The ground-state spin of spins 3/2 on a ring of 4 linked triangles

All 12 sites have spin s = 3/2. H = Σ J Sᵢ·Sⱼ over 16 bonds:
J = 4 on 1–3, 4–6, 7–9, 10–12
J = 2 on 1–2, 2–3, 4–5, 5–6, 7–8, 8–9, 10–11, 11–12
J = 1 on 1–12, 3–4, 6–7, 9–10
Without diagonalizing, which total spin from 0 to 18 has the least energy E(S)? M is the total Sᶻ.

Bounds are rounded outwards (lower ones down, upper ones up). Differences and the percentage come from the printed bounds.

Lieb–Mattis fails on the loop 1–2–3–1, with its 3 antiferromagnetic bonds. A best collinear state turns 3, 6, 9, 12 down and frustrates 1–2, 4–5, 7–8, 10–11, for an energy −81 + 2×18 = −45 and |M| = 6. Others tie with it at |M| = 0 and 3. A matrix-product state certifies E(0) ≤ −67.717. Any sector with a lower bound above that is out.

Split H − 6M into solvable pieces and their symmetry images, whose minima add up to a lower bound. S(A) sums the spins on the sites A, and a ⊗ b → c gives the sizes of two spins and of their sum. M′ is a piece's own M:
  S₁·S₃ − M′ is least at 3/2 ⊗ 3/2 → 0: −3.75 − 1×0 = −3.75; likewise S₄·S₆, S₇·S₉ and S₁₀·S₁₂
  0.5 S₁·S(3,12) is least at 3/2 ⊗ 3 → 3/2: 0.5×(−6) = −3 [8 images]
  S(1,2,3)² − 5M′ is least at spin 3/2: 3.75 − 5×(3/2) = −3.75; likewise S(4,5,6)², S(7,8,9)² and S(10,11,12)²
Bonds in several pieces get their full J: 2 + 1 + 2×0.5 = 4 on 1–3; 2×0.5 = 1 on 1–12 (and bonds equivalent by symmetry). The pieces' fields total 5 + 1 = 6 on 1, 3, 4, 6, 7, 9, 10, 12; 5 on 2, 5, 8, 11. The field missing on single spins costs at most 4×1×(3/2) = 6. Subtract the squares' s(s+1) terms, 45. The sum is −4×3.75 − 8×3 − 4×3.75 − 6 − 45 = −105, so at M = S, E(S) ≥ −105 + 6S. That reaches −67.717 at S ≈ 6.21, and excludes S ≥ 7.

A moment bound minimizes ⟨H⟩ requiring only ⟨O†O⟩ ≥ 0 for spin polynomials O of a given degree (at degree 3, scalars and vectors on connected sites), and that S² acts as S(S+1) in the moments used. Optimality adds two facts about a sector's lowest state: ⟨[H, Sᵢ·Sⱼ×Sₖ]⟩ = 0, and ⟨[O, [H, O]]⟩ ≥ 0 for O = Σ c Sᵢ·Sⱼ. Certified bounds on E(S) (costs are for S = 0), with a dash where one wasn't run:
S | multiplets | degree 1 (12 moments, <0.1 s) ≥ | degree 2 (321, 0.2 s) ≥ | + optimality (321, 0.3 s) ≥ | + degree 3 (831, 0.9 s) ≥ | trial ≤
0 | 52,844 | −82.501 | −69.752 | −69.469 | −68.424 | −67.717
1 | 149,226 | −82.376 | −69.708 | −69.401 | −68.384 | −67.603
2 | 220,286 | −82.126 | −69.576 | −69.238 | −68.265 | −67.425
3 | 256,816 | −81.751 | −69.300 | −68.921 | −68.028 | −67.085
4 | 258,192 | −81.251 | −68.612 | −68.225 | −67.448 | –
5 | 231,308 | −80.570 | −66.978 | – | – | –
6 | 187,396 | −78.900 | −64.010 | – | – | –
The spins not listed are already excluded.

Degree 1 removes none; degree 2 removes S = 5 and 6; optimality removes none; degree 3 removes S = 4. E(0) is enclosed to 0.707 (1.0% of 67.717). The bounds don't decide among S = 0 to 3. The trial energy for S = 1 is 0.114 above that for 0, and E(1) is enclosed to 0.781.

Uncertified, symmetrized ⟨Sᵢ·Sⱼ⟩ at S = 0 in the last relaxation (trial state in brackets), for one bond of each symmetry class: −0.95 (−0.99) on 1–2, −2.91 (−2.83) on 1–3, −1.68 (−1.65) on 1–12.